Two strictly correlated dipoles in a super-Gaussian dot with a dome-shaped core

In the continuous plane, two dipoles have a density ρ that is the sum of a part ∝ (1 − r²/4)³ for r < 2, holding 1.5, and a part ∝ exp(−r³/27), holding 0.5. Pairs at distance d repel with w = 1/d³. V is the least mean repulsion of any plan, a joint distribution of the two positions with density ρ.

Bounds on the repulsion are rounded outwards (lower ones down, upper ones up). Gaps come from the printed numbers.

The distance is at most r₁ + r₂, with equality on opposite sides of the centre. Its mean is therefore at most ∫rρ ≈ 1.5·0.8127 + 0.5·2.215 ≈ 2.327, and as w is falling and convex, V ≥ w(∫rρ) ≥ 0.079. Convexity also makes it best to match small radii with large ones, since swapping partners brings two distances closer together whenever one pair has both larger radii. With N(r) the mean number within r, the optimal plan has N(r₁) = t and N(r₂) = 2 − t, for t uniform in (0, 1). The two radii meet at r = 0.939.

To bound its energy, cut t into K equal slices. Since w is convex, a pair's mean repulsion in a slice is at least w at its mean distance (Jensen), and at most the chord of w there, drawn across all distances that the positions' ranges allow (w at the least, if they are unbounded). For K = 5, with the chords from unrounded radii:
t | inner radius | outer radius | mean distance | repulsion ≥ | ≤
0 to 0.2 | 0 to 0.367 | 2.44 to ∞ | 0.24204 + 3.2247 | 0.0240 | 0.0685
0.2 to 0.4 | 0.367 to 0.533 | 1.55 to 2.44 | 0.4533 + 1.929 | 0.0739 | 0.0966
0.4 to 0.6 | 0.533 to 0.673 | 1.26 to 1.55 | 0.60399 + 1.3881 | 0.1264 | 0.1350
0.6 to 0.8 | 0.673 to 0.805 | 1.09 to 1.26 | 0.73918 + 1.1707 | 0.1435 | 0.1493
0.8 to 1 | 0.805 to 0.939 | 0.939 to 1.09 | 0.8716 + 1.011 | 0.1498 | 0.1550

Averaging over the slices, with the last upper bound standing for V in gap/V:
K | V ≥ | V ≤ | gap/V | time
1 | 0.079 | 1.207 | 1074% | <0.01 s
2 | 0.096 | 0.281 | 176% | <0.01 s
5 | 0.10352 | 0.12088 | 17% | <0.01 s
20 | 0.10488 | 0.10594 | 1.0% | 0.02 s
100 | 0.104975 | 0.105033 | 0.055% | 0.1 s
500 | 0.1049808 | 0.1049850 | 0.0040% | 0.5 s

The dual certificate is the Kantorovich potential u, with u′(r) = w′(r + f), where f is the partner's radius, and u(∞) = 0. Then u(r₁) + u(r₂) − w(d) is greatest on the plan, where it equals 0.374, so V = ∫ρu − 0.374. Uncertified values:
r | N(r) | f | w(r + f) | u(r) | u(f)
0.08 | 0.010 | 4.40 | 0.011 | 0.374 | 0.012
0.18 | 0.050 | 3.58 | 0.019 | 0.373 | 0.020
0.32 | 0.154 | 2.72 | 0.036 | 0.369 | 0.040
0.46 | 0.306 | 1.86 | 0.080 | 0.361 | 0.093
0.57 | 0.451 | 1.45 | 0.121 | 0.345 | 0.150
0.67 | 0.596 | 1.27 | 0.137 | 0.325 | 0.187
0.77 | 0.747 | 1.13 | 0.146 | 0.303 | 0.218
0.87 | 0.898 | 1.01 | 0.150 | 0.279 | 0.245
0.97 | 1.044 | 0.909 | 0.151 | 0.255 | 0.270
1.2 | 1.335 | 0.716 | 0.142 | 0.201 | 0.315
1.5 | 1.577 | 0.550 | 0.116 | 0.142 | 0.348
2.7 | 1.843 | 0.323 | 0.036 | 0.041 | 0.369